Stretching zero-point energy of 3-iodopropene

Consider the 8 bonds of 3-iodopropene (SMILES C=CCI), with the dihedral I–C–C–C near 110°, leaving out all other motion: 1 is C–I (2.223 Å, a = 1.45 Å⁻¹); 2 is C–C (1.483 Å, a = 1.79 Å⁻¹); 3 is C–C (1.339 Å, a = 1.84 Å⁻¹); 4 is C–H (1.096 Å, a = 1.94 Å⁻¹); 5 is C–H (1.097 Å, a = 1.95 Å⁻¹); 6 is C–H (1.096 Å, a = 1.92 Å⁻¹); 7 is C–H (1.093 Å, a = 1.91 Å⁻¹); 8 is C–H (1.095 Å, a = 1.92 Å⁻¹). With Δrᵢ a bond's extension and aᵢ its Morse parameter, let xᵢ = aᵢΔrᵢ ∈ ℝ, pᵢ = −i∂/∂xᵢ and yᵢ = 1 − exp(−xᵢ). Wilson's kinetic matrix and B3LYP/def2-SVP force constants, rounded and without couplings under 0.4%, give symmetric matrices g and f. In cm⁻¹, H = p·gp + y·fy, with

p·gp = 3.23p₁² + 9p₂² + 9.51p₃² + 68.2p₄² + 68.9p₅² + 66.8(p₆² + p₈²) + 66.1p₇² − 2.7p₁p₂ − 2p₁p₄ − 1.7p₁p₅ − 5.2(p₂p₃ + p₃p₈) − 3.9(p₂p₄ + p₂p₅) − 4.3p₂p₆ − 4.9p₃p₆ − 5.1p₃p₇ − 3.7p₄p₅ − 4.7p₇p₈,
y·fy = 21000y₁² + 39600y₂² + 72500y₃² + 36600y₄² + 36000y₅² + 37500y₆² + 38800y₇² + 37900y₈² + 6000y₁y₂ − 1600y₁y₃ + 400y₁y₅ + 5700y₂y₃ + 710y₂y₄ + 1000y₂y₅ + 1100(y₂y₆ + y₃y₆ + y₃y₈) + 770y₃y₇.

Bound its lowest eigenvalue E. All claims are about this model, not about experiment.

Bounds, including any figure marked "at least", are rounded outwards (lower ones down, upper ones up); within lower bounds, ε and d·η/2 are rounded up, and the bonds' energies down. The percentages below come from the printed numbers.

Uncoupled, each bond would be a Morse oscillator with energy √(gᵢᵢfᵢᵢ) − gᵢᵢ/4, in all 259.634 + 594.742 + 827.969 + 1562.861 + 1557.704 + 1566.019 + 1584.937 + 1574.438 = 9528.304. Since |2gᵢⱼpᵢpⱼ| ≤ ε(gᵢᵢpᵢ² + gⱼⱼpⱼ²) for ε = |gᵢⱼ|/√(gᵢᵢgⱼⱼ), and likewise for f, paying for the cross terms leaves the shares (0.624, 0.221, 0.414, 0.826, 0.837, 0.814, 0.862, 0.86) of the gᵢᵢ and (0.866, 0.802, 0.895, 0.99, 0.978, 0.974, 0.992, 0.989) of the fᵢᵢ. So E ≥ 190.94 + 250.83 + 504.45 + 1414.61 + 1410.51 + 1395.68 + 1466.65 + 1453.06 = 8086.73, and with one quantum in bond 1 the next level is at least 8465.61.

Completing a square with any vector field F(x) gives p·gp ≥ div F − F·g⁻¹F. Take F = N(y − η) for a matrix N with diagonal d, so that div F = Σdᵢ(1 − yᵢ), and put η = f⁻¹d/2. What remains is a quadratic form, and

E ≥ tr N − d·η/2 whenever f − Nᵀg⁻¹N ⪰ 0.

For N = diag(163.9, 345.1, 539.7, 1476.3, 1479.2, 1458.4, 1500, 1490.3) that matrix has the pivots 11900, 23500, 36300, 3570, 2480, 2950, 2950, 4.87, and E ≥ 8452.9 − 74.91. The choice N = √(gf) makes the matrix vanish. Its trace is half the sum of the harmonic frequencies 497.7, 1096.9, 1664.3, 3112.9, 3142.3, 3170.4, 3197.5, 3249.6, which before their rounding is at least 9565.79. It has d = (250.70, 576.63, 814.66, 1579.16, 1574.16, 1580.84, 1600.03, 1589.61) and η = (0.00513, 0.00577, 0.00502, 0.0215, 0.0218, 0.0209, 0.0206, 0.0209), whose unrounded values give d·η/2 ≤ 88.07.

From above, take the product of exp(−bᵢ(1 − mᵢ)xᵢ + bᵢyᵢ), with b = (80.63, 66.33, 87.31, 23.17, 22.86, 23.69, 24.23, 23.82) and means ⟨y⟩ = m = (0.00533, 0.00601, 0.00512, 0.0215, 0.0218, 0.0209, 0.0206, 0.0209). Its energy is 4720.69 (kinetic) + 4720.40 (variances) + 88.40 (m·fm). Ritz's method multiplies it by polynomials in y. Each distance below is to the best opposite bound, 9477.72 or 9477.90, relative to the anharmonic correction 88.07.

method | bound | distance | time
N diagonal | ≥ 8377.99 | 1250% | 30 ms
N on bonds that meet (32 entries) | ≥ 9451.4 | 30% | 70 ms
N full (64 entries) | ≥ 9477.72 | 0.20% | 30 ms
degree 0 (1 function) | ≤ 9529.5 | 59% | 50 ms
degree 2 (45 functions) | ≤ 9480.3 | 2.9% | 60 ms
degree 4 (495 functions) | ≤ 9478.00 | 0.32% | 100 ms
degree 6 (3003 functions) | ≤ 9477.90 | 0.20% | 300 ms

Temple's inequality cannot start, since 8465.61 is 1010 below the trial energy. So 9477.72 ≤ E ≤ 9477.90 for 3-iodopropene, and the uncoupled value is too high by at least 50.

Forcing some entries of N to zero, and maximizing its trace again, shows what the 5 kinds of pair with the largest |NᵢⱼNⱼᵢ| are worth; the loss is the fall in the lower bound. Couplings are relative to the geometric mean of the diagonal, and the correlation of the y's is the Ritz state's.

pairs | bonds | in g | in f | correlation | loss
(2,3) | C–C, C–C | −0.281 | 0.053 | −0.172 | 160
(3,7) | C–C, C–H | −0.102 | 0.007 | −0.053 | 97
(3,8) | C–C, C–H | −0.103 | 0.010 | −0.055 | 94
(3,6) | C–C, C–H | −0.097 | 0.011 | −0.052 | 93
(2,6) | C–C, C–H | −0.088 | 0.014 | −0.048 | 61

For other masses, recalculate the full N, and the Ritz value at degree 6 with b and m adapted to the new g. A deuteron on bond 4 makes g₄₄ = 36.75 and 9063.38 ≤ E ≤ 9063.56. A deuteron on bond 5 makes g₅₅ = 37.12 and 9064.76 ≤ E ≤ 9064.94. A deuteron on bond 6 makes g₆₆ = 35.99 and 9060.27 ≤ E ≤ 9060.46. A deuteron on bond 7 makes g₇₇ = 35.61 and 9056.80 ≤ E ≤ 9056.98. A deuteron on bond 8 makes g₈₈ = 35.99 and 9059.58 ≤ E ≤ 9059.76. In this model deuterium therefore prefers bond 7 (C–H), by at least 2.6 cm⁻¹.

Gaps and ratios use the printed bounds unless stated. Intermediate decimals and uncertified values are each rounded from full precision. The final lower bound is that of the full N, kept to eight decimals.